Ground-state bootstrap of coupled anharmonic modes

On the whole of ℝ², with ħ = 1, H = ½(p_x² + p_y²) + V and
  V = −0.5x² + x⁴ − 0.5y² + y⁴ − 0.5x²y² − 0.25x³ − 0.5xy.
Bound the ground energy E₀ on both sides.

Bounds, including derived ones, are rounded outwards (lower ones down, upper ones up). Widths, growth factors and percentages come from the printed numbers, and keep two significant digits.

The partial derivatives of V are
  V_x = 4x³ − xy² − 0.75x² − x − 0.5y
  V_y = −x²y + 4y³ − 0.5x − y
Stationarity, ⟨[H, O]⟩ = 0, gives
  O = xp_x: ⟨p_x²⟩ = 4⟨x⁴⟩ − ⟨x²y²⟩ − 0.75⟨x³⟩ − ⟨x²⟩ − 0.5⟨xy⟩
  O = yp_y: ⟨p_y²⟩ = −⟨x²y²⟩ + 4⟨y⁴⟩ − 0.5⟨xy⟩ − ⟨y²⟩
  O = p_x: 4⟨x³⟩ − ⟨xy²⟩ − 0.75⟨x²⟩ − ⟨x⟩ − 0.5⟨y⟩ = 0
  O = p_y: −⟨x²y⟩ + 4⟨y³⟩ − 0.5⟨x⟩ − ⟨y⟩ = 0
So E₀ = ⟨ε⟩, with ε = 3x⁴ − 1.5x²y² + 3y⁴ − 0.625x³ − x² − xy − y².

Every state has ⟨O†O⟩ ≥ 0, and the ground state also has ⟨O†[H, O]⟩ ≥ 0, as O cannot lower its energy. For O = ∂_x + W, with a polynomial W, these are ⟨P⟩ ≥ 0 and ⟨N⟩ ≥ 0, where
  P = xV_x + W² − W_x, N = ½V_xx − 2WV_x + 0.5|∇W|², and likewise in the other variables.

From below:
  O = ∂_x − 0.1 + 0.9x − 0.3y + 0.1x² − 0.1y²: P₁ = 4.01x⁴ − 1.02x²y² + 0.01y⁴ − 0.57x³ − 0.06x²y − 0.18xy² + 0.06y³ − 0.21x² − 1.04xy + 0.11y² − 0.38x + 0.06y − 0.89
  O = ∂_y − 0.3x + 0.9y: P₂ = −x²y² + 4y⁴ + 0.09x² − 1.04xy − 0.19y² − 0.9
  ε − 0.5P₁ − 0.5P₂ = 0.995x⁴ − 0.49x²y² + 0.995y⁴ − 0.34x³ + 0.03x²y + 0.09xy² − 0.03y³ − 0.94x² + 0.04xy − 0.96y² + 0.19x − 0.03y + 0.895
This equals 0.18 + vᵀGv, where the positive pivots of G's Gaussian elimination show that it is a sum of squares:
  v = (y², x², y, x, 1), G = [0.995, −0.245, −0.015, 0.045, −0.5; −0.245, 0.995, 0.015, −0.17, −0.5; −0.015, 0.015, 0.04, 0.02, −0.015; 0.045, −0.17, 0.02, 0.06, 0.095; −0.5, −0.5, −0.015, 0.095, 0.715], pivots ≈ 1.0, 0.93, 0.040, 0.018, 0.020
Hence E₀ ≥ 0.18.

From above:
  O = ∂_x + 2.9x − 0.1y: N₃ = −23.2x⁴ + 0.8x³y + 5.8x²y² − 0.2xy³ + 4.35x³ − 0.15x²y + 11.8x² + 2.7xy − 0.6y² − 0.75x + 3.71
  O = ∂_y − 0.1x + 2.9y: N₄ = −0.2x³y + 5.8x²y² + 0.8xy³ − 23.2y⁴ − 0.6x² + 2.7xy + 11.8y² + 3.71
  −ε − 0.15N₃ − 0.15N₄ − 0.05V_x − 0.01V_y = 0.48x⁴ − 0.09x³y − 0.24x²y² − 0.09xy³ + 0.48y⁴ − 0.2275x³ + 0.0325x²y + 0.05xy² − 0.04y³ − 0.6425x² + 0.19xy − 0.68y² + 0.1675x + 0.035y − 1.113
This equals −1.8 + vᵀGv:
  v = (y², xy, x², y, x, 1), G = [0.48, −0.045, −0.13, −0.02, 0.0248, −0.345; −0.045, 0.02, −0.045, 0.0002, 0.013, 0.0917; −0.13, −0.045, 0.48, 0.00325, −0.11375, −0.339; −0.02, 0.0002, 0.00325, 0.01, 0.0033, 0.0175; 0.0248, 0.013, −0.11375, 0.0033, 0.0355, 0.08375; −0.345, 0.0917, −0.339, 0.0175, 0.08375, 0.687], pivots ≈ 0.48, 0.016, 0.24, 0.0087, 0.0062, 0.014
Hence E₀ ≤ 1.8.

Give weight 1 to x and y and weight 2 to each momentum. Both conditions, for all O up to a total weight, and stationarity, for products of two such O, form a semidefinite program in the moments. Its least and greatest ⟨H⟩ bound E₀, and its duals are checked exactly. The width between the bounds is relative to the zero-point energy, E₀ − min V ≈ 1.43.

constraints | free moments | lower | upper | width | seconds
⟨V⟩ with position moments only | 14 | −0.4838 | none | — | 0.01
weight 2, without ⟨O†[H, O]⟩ ≥ 0 | 11 | 0.28 | none | — | 0.02
weight 2 (8 operators) | 17 | 0.28 | 1.75 | 1.0 | 0.03
weight 3 (16 operators) | 35 | 0.935 | 1.07 | 0.094 | 0.09
weight 4 (30 operators) | 52 | 0.94665 | 0.9506 | 0.0028 | 0.4
weight 5 (50 operators) | 85 | 0.94675578 | 0.946769 | 9.2×10⁻⁶ | 2
weight 6 (80 operators) | 115 | 0.94675659 | 0.94675671 | 8.4×10⁻⁸ | 8

Trial states give E₀ ≤ 0.960 (Hartree product) and E₀ ≤ 0.94675661 (44 oscillator states a variable). The bootstrap's upper bound passes the first at weight 4.

With constraints left out at weight 4, each bound's distance from the opposite end of the best interval, [0.94675659, 0.94675661], grows by the factor in brackets:

restriction | lower | upper
momenta appear in no product | 0.927 (×190) | 1.73 (×200)
no product of two momenta | 0.94605 (×6.6) | 0.9511 (×1.1)
⟨O†[H, O]⟩ ≥ 0 only to weight 3, stationarity kept | 0.935 (×110) | 1.07 (×32)
no O of weight 4 acts on x | 0.9406 (×58) | 1.020 (×19)
no O of weight 4 acts on y | 0.9408 (×56) | 1.019 (×19)

The same constraints bound other means. The further columns are uncertified.

mean of | certified at weight 4 | a loose optimum at weight 2, without ⟨O†[H, O]⟩ ≥ 0 | Hartree product state
x | [0.1107, 0.1147] | 0.082 | 0.11
y | [0.0280, 0.0319] | 0.013 | 0.027
x² | [0.3626, 0.3664] | 0.64 | 0.36
y² | [0.3497, 0.3533] | 0.63 | 0.35
xy | [0.0488, 0.0512] | 0.20 | 0.0030
x⁴ | [0.3424, 0.3447] | 0.42 | 0.33
p_x² | [0.7629, 0.7656] | 0.44 | 0.76

The covariance of x and y is in [0.0451, 0.0482], so they are correlated. The variance of x is at least 0.349, so the dipole sum rule makes its polarizability at least 4 × 0.349² ≥ 0.487. A Gaussian with variances 0.32 and 0.32, centred at (0.1, 0.02), gives E₀ ≤ 1.0125, above the best upper bound by 4.6% of the zero-point energy.